The low levels of HeH₈⁹⁺ as a centred heptagonal pyramid

Nucleus 1 (charge 1) is at (0,0,0); nuclei 2–8 (charge 1) are at height z = 0, 2.5 from the z axis, at azimuths 0°, 360/7°, …, 2160/7°; nucleus 9 (charge 2) is at (0,0,2). They are held fixed. An electron in ℝ³, at distances r₁, …, r₉ from them, has H = −½Δ − 1/r₁ − … − 1/r₈ − 2/r₉ in atomic units. Which levels lie below −3.0752, and in what order?

Bounds are rounded outwards (lower ones down, upper ones up). Gaps come from the printed bounds.

The point group C₇v makes the sites within {2–8} equivalent. Its 5 symmetry sectors are named here by a function that belongs to each, about the centroid, (s) being the invariant one and φ the azimuth; (x,y), (xy) and (cos 3φ) are 2-fold. The second level of (s) is called 2(s). One s orbital on each of the 9 sites spans 3×(s), (x,y), (xy) and (cos 3φ), and the 27 p orbitals span 4×(s), 5×(x,y), 3×(xy), 3×(cos 3φ) and (sin 7φ).

The table gives the distances Rᵢⱼ and, from their unrounded values, the potential of the other charges Zⱼ and ⟨H⟩ (rounded up) in each nucleus's own 1s orbital.
site | to 1 | to 2–8 | to 9 | Σ Zⱼ/Rᵢⱼ | 1s energy
1 | – | 2.5 (×7) | 2 | 3.80 | −4.17
2 | 2.5 | 2.17 (×2), 3.91 (×2), 4.87 (×2) | 3.20 | 2.87 | −3.31
9 | 2 | 3.20 (×7) | – | 2.69 | −4.68

By Birman–Schwinger, the levels below −(2.48)²/2 are as many as the eigenvalues above 2.48 of Σ ZᵢPᵢₙ/n, where Zᵢ is site i's charge and Pᵢₙ projects on its shell n of Sturmians (hydrogen orbitals with exponent 2.48) in the inner product of −½Δ + 3.0752. Past shell N, replacing 1/n by 0 can only lower that count, and by 1/(N+1) only raise it. The larger count is finite once 10/(N+1) < 2.48, from N = 4 on. Interval arithmetic gives these numbers of levels in each sector, and of states in all:
N | (s) | (x,y) | (xy) | others | states | time
2 | ≥0 | ≥0 | ≥0 | ≥0 | ≥0 | 10 ms
3 | ≥0 | ≥0 | ≥0 | ≥0 | ≥0 | 10 ms
4 | 1–6 | 0–3 | 0–2 | 0–1 | 1–18 | 60 ms
6 | 2–4 | 1 | 0–1 | 0 | 4–8 | 0.1 s
8 | 3 | 1 | 1 | 0 | 7 | 0.3 s
So exactly 7 states, not counting spin, lie below −3.0752.

Moving the exponent from 2.48 until a count changes encloses each level E.
level | N=4 (0.2 s) | N=8 (0.5 s) | N=13 (7.6 s) | functions | last gap/(−E)
1(s) | [−6.52, −3.53] | [−4.95, −4.61] | [−4.818, −4.734] | 679 | 2%
2(s) | [−4.54, −2.72] | [−4.17, −4.00] | [−4.120, −4.081] | 679 | 1%
3(s) | [−4.12, −2.10] | [−3.378, −3.278] | [−3.351, −3.332] | 679 | 0.6%
1(x,y) | [−4.22, −2.60] | [−3.676, −3.625] | [−3.6618, −3.6530] | 1061 | 0.2%
1(xy) | [−4.07, −1.95] | [−3.24, −3.11] | [−3.204, −3.186] | 1045 | 0.6%
Of 7 pairs of levels in different sectors, these columns order 0, 7 and 7. N = 13 proves 1(s) < 2(s) < 1(x,y) < 3(s) < 1(xy).

The first excitation, to 2(s), costs between 0.614 and 0.737.

With all lengths times 0.5, N = 13 gives 1(s) in [−7.993, −7.981], 2(s) in [−6.213, −6.188], 1(x,y) in [−6.0893, −6.0838], 3(s) in [−4.8470, −4.8398] and 1(xy) in [−4.6777, −4.6692]. So these levels have the same order at both sizes.